Two strictly correlated electrons in a harmonic dot

In the continuous plane, two electrons have the angle-averaged density ρ of oscillator orbitals of unit length. By radial nodes and angular momentum, the occupations are 1 in (0, 0) and 1 in (1, 0). Pairs at distance d repel with w = 1/d − 1/√(d² + 16). V is the least mean repulsion of any plan, a joint distribution of the two positions with density ρ.

Bounds on the repulsion are rounded outwards (lower ones down, upper ones up). Gaps come from the printed numbers.

The distance is at most r₁ + r₂, with equality on opposite sides of the centre. Its mean is therefore at most ∫rρ ≈ 1·0.8862 + 1·1.551 ≈ 2.437, and as w is falling and convex, V ≥ w(∫rρ) ≥ 0.196. Convexity also makes it best to match small radii with large ones, since swapping partners brings two distances closer together whenever one pair has both larger radii. With N(r) the mean number within r, the optimal plan has N(r₁) = t and N(r₂) = 2 − t, for t uniform in (0, 1). The two radii meet at r = 1.15.

To bound its energy, cut t into K equal slices. Since w is convex, a pair's mean repulsion in a slice is at least w at its mean distance (Jensen), and at most the chord of w there, drawn across all distances that the positions' ranges allow (w at the least, if they are unbounded). For K = 5, with the chords from unrounded radii:
t | inner radius | outer radius | mean distance | repulsion ≥ | ≤
0 to 0.2 | 0 to 0.334 | 2.20 to ∞ | 0.2177 + 2.498 | 0.1613 | 0.2352
0.2 to 0.4 | 0.334 to 0.505 | 1.91 to 2.20 | 0.4214 + 2.046 | 0.1925 | 0.1962
0.4 to 0.6 | 0.505 to 0.675 | 1.67 to 1.91 | 0.58864 + 1.7883 | 0.2057 | 0.2090
0.6 to 0.8 | 0.675 to 0.878 | 1.43 to 1.67 | 0.7720 + 1.553 | 0.2139 | 0.2181
0.8 to 1 | 0.878 to 1.15 | 1.15 to 1.43 | 1.0078 + 1.2926 | 0.2179 | 0.2245

Averaging over the slices, with the last upper bound standing for V in gap/V:
K | V ≥ | V ≤ | gap/V | time
1 | 0.196 | 0.631 | 219% | <0.01 s
2 | 0.197 | 0.289 | 46% | 0.01 s
5 | 0.19826 | 0.21660 | 9.2% | 0.02 s
20 | 0.19858 | 0.20065 | 1.0% | 0.06 s
100 | 0.198631 | 0.198840 | 0.11% | 0.3 s
500 | 0.1986383 | 0.1986637 | 0.013% | 1 s

The dual certificate is the Kantorovich potential u, with u′(r) = w′(r + f), where f is the partner's radius, and u(∞) = 0. Then u(r₁) + u(r₂) − w(d) is greatest on the plan, where it equals 0.541, so V = ∫ρu − 0.541. Uncertified values:
r | N(r) | f | w(r + f) | u(r) | u(f)
0.071 | 0.010 | 3.00 | 0.127 | 0.537 | 0.132
0.16 | 0.050 | 2.627 | 0.154 | 0.529 | 0.167
0.29 | 0.155 | 2.292 | 0.177 | 0.513 | 0.205
0.42 | 0.297 | 2.045 | 0.193 | 0.496 | 0.238
0.55 | 0.454 | 1.84 | 0.204 | 0.477 | 0.268
0.67 | 0.595 | 1.68 | 0.210 | 0.458 | 0.293
0.82 | 0.748 | 1.495 | 0.216 | 0.434 | 0.323
1 | 0.896 | 1.30 | 0.218 | 0.405 | 0.355
1.2 | 1.035 | 1.097 | 0.219 | 0.371 | 0.389
1.6 | 1.339 | 0.732 | 0.213 | 0.306 | 0.449
1.9 | 1.593 | 0.511 | 0.201 | 0.259 | 0.483
2.3 | 1.849 | 0.286 | 0.177 | 0.204 | 0.514